A stack of five layers of electrons and holes

Fermions with the Coulomb interaction fill parallel planes, each with density 1/(πr_s²) and a neutralizing background in that plane, with no tunnelling. In Hartree units, we bound the ground-state energy per particle, ε, for d = 0.4, 1.5 and 2.

Layer | Height z | Charge | r_s | Flavours | Principal masses
1 | 0 | −1 | 1.5 | 2 | 0.5, 1
2 | d | −1 | 0.6 | 1 | 2, 4
3 | 2d | 1 | 1.5 | 2 | 1, 5
4 | 3d | 1 | 1.5 | 6 | 1, 9
5 | 4d | 1 | 1.5 | 2 | 2

Bounds on ε are rounded outwards (lower ones down, upper ones up). Gaps and the trial's gain come from the printed numbers.

A layer with ν flavours has kinetic energy at least t = 1/(ν m r_s²), and its Fermi sea has the exchange energy −8/(3π√ν r_s), with m the masses' geometric mean and exchange reduced by the ellipse. From above, each layer is independently a sea, a polarized sea or a crystal (a polarized determinant of Gaussians on a triangular lattice). Let x be its share of the particles.

Layer | Share x | t | Exchange | Best state | Kinetic | Potential
1 | 4/41 | 0.314 | −0.397 | sea | 0.314 | −0.397
2 | 25/41 | 0.982 | −1.40 | sea | 0.982 | −1.404
3 | 4/41 | 0.0994 | −0.385 | polarized | 0.199 | −0.544
4 | 4/41 | 0.0247 | −0.215 | polarized | 0.148 | −0.526
5 | 4/41 | 0.111 | −0.400 | polarized | 0.222 | −0.566
So Σxt = 0.652 and ε ≤ −0.36.

From below (Onsager, Lieb–Narnhofer), smear each charge of layer i, and its background, over a ball of radius Rᵢ, and let zᵢⱼ be the layers' distances. By Newton's theorem that can only lower repulsion, and leaves attraction alone if Rᵢ + Rⱼ ≤ zᵢⱼ. The smeared energy is positive, once the self-energies 3x/(5R) are added. A sheet's potential is −2πn|z|, so unsmearing the backgrounds costs xᵢ⟨|zᵢⱼ + h − h′| − zᵢⱼ⟩/r_s,j² for each ordered pair of layers, h and h′ being heights in their balls. Within a layer that's 18xR/(35r_s²). For hollow shells 3/5 and 18/35 become 1/2 and 2/3.

d = 0.4 | 1 | 2 | 3 | 4 | 5
R | 0.675 | 0.275 | 0.125 | 0.525 | 0.925
R/r_s | 0.45 | 0.46 | 0.083 | 0.35 | 0.62
self-energy | 0.087 | 1.330 | 0.468 | 0.111 | 0.063
own background | 0.015 | 0.240 | 0.003 | 0.012 | 0.021
Opposite charges about touch for 1–3 (0.675 + 0.125 ≤ 0.8), 2–3 (0.275 + 0.125 ≤ 0.4), 1–4 (0.675 + 0.525 ≤ 1.2), 2–4 (0.275 + 0.525 ≤ 0.8), 1–5 (0.675 + 0.925 ≤ 1.6) and 2–5 (0.275 + 0.925 ≤ 1.2). The overlap 1–2 (0.675 + 0.275 > 0.4) costs 0.017 and 4–5 (0.525 + 0.925 > 0.4) costs 0.009. The remaining overlaps 3–4 and 3–5 together cost less than 0.001. So ε ≥ 0.652 − 2.059 − 0.291 − 0.027, which certifies −1.73.

d = 1.5 | 1 | 2 | 3 | 4 | 5
R | 1.41 | 0.63 | 0.87 | 1.4 | 1.45
R/r_s | 0.94 | 1.1 | 0.58 | 0.93 | 0.97
self-energy | 0.042 | 0.581 | 0.067 | 0.042 | 0.040
own background | 0.031 | 0.549 | 0.019 | 0.031 | 0.032
Opposite charges about touch for 2–3 (0.63 + 0.87 ≤ 1.5). The overlap 4–5 (1.4 + 1.45 > 1.5) costs 0.002. The remaining overlaps 1–2 and 3–4 together cost 0.001. So ε ≥ 0.652 − 0.772 − 0.662 − 0.003, which certifies −0.79.

d = 2 | 1 | 2 | 3 | 4 | 5
R | 1.61 | 0.64 | 1.36 | 1.51 | 1.55
R/r_s | 1.1 | 1.1 | 0.91 | 1.0 | 1.0
self-energy | 0.036 | 0.572 | 0.043 | 0.039 | 0.038
own background | 0.036 | 0.557 | 0.030 | 0.034 | 0.035
Opposite charges about touch for 2–3 (0.64 + 1.36 ≤ 2). The overlaps 1–2, 3–4 and 4–5 together cost less than 0.001. So ε ≥ 0.652 − 0.728 − 0.692 − 0.001, which certifies −0.77.

ε ≥ | d = 0.4 | d = 1.5 | d = 2
equal shells | −2.10 (R = 0.2) | −0.93 (R = 0.63) | −0.93 (R = 0.63)
unequal shells | −1.50 | −0.84 | −0.83
unequal balls | −1.73 | −0.79 | −0.77
best gap/1.01, the trial's gain over Σxt | 113% | 43% | 41%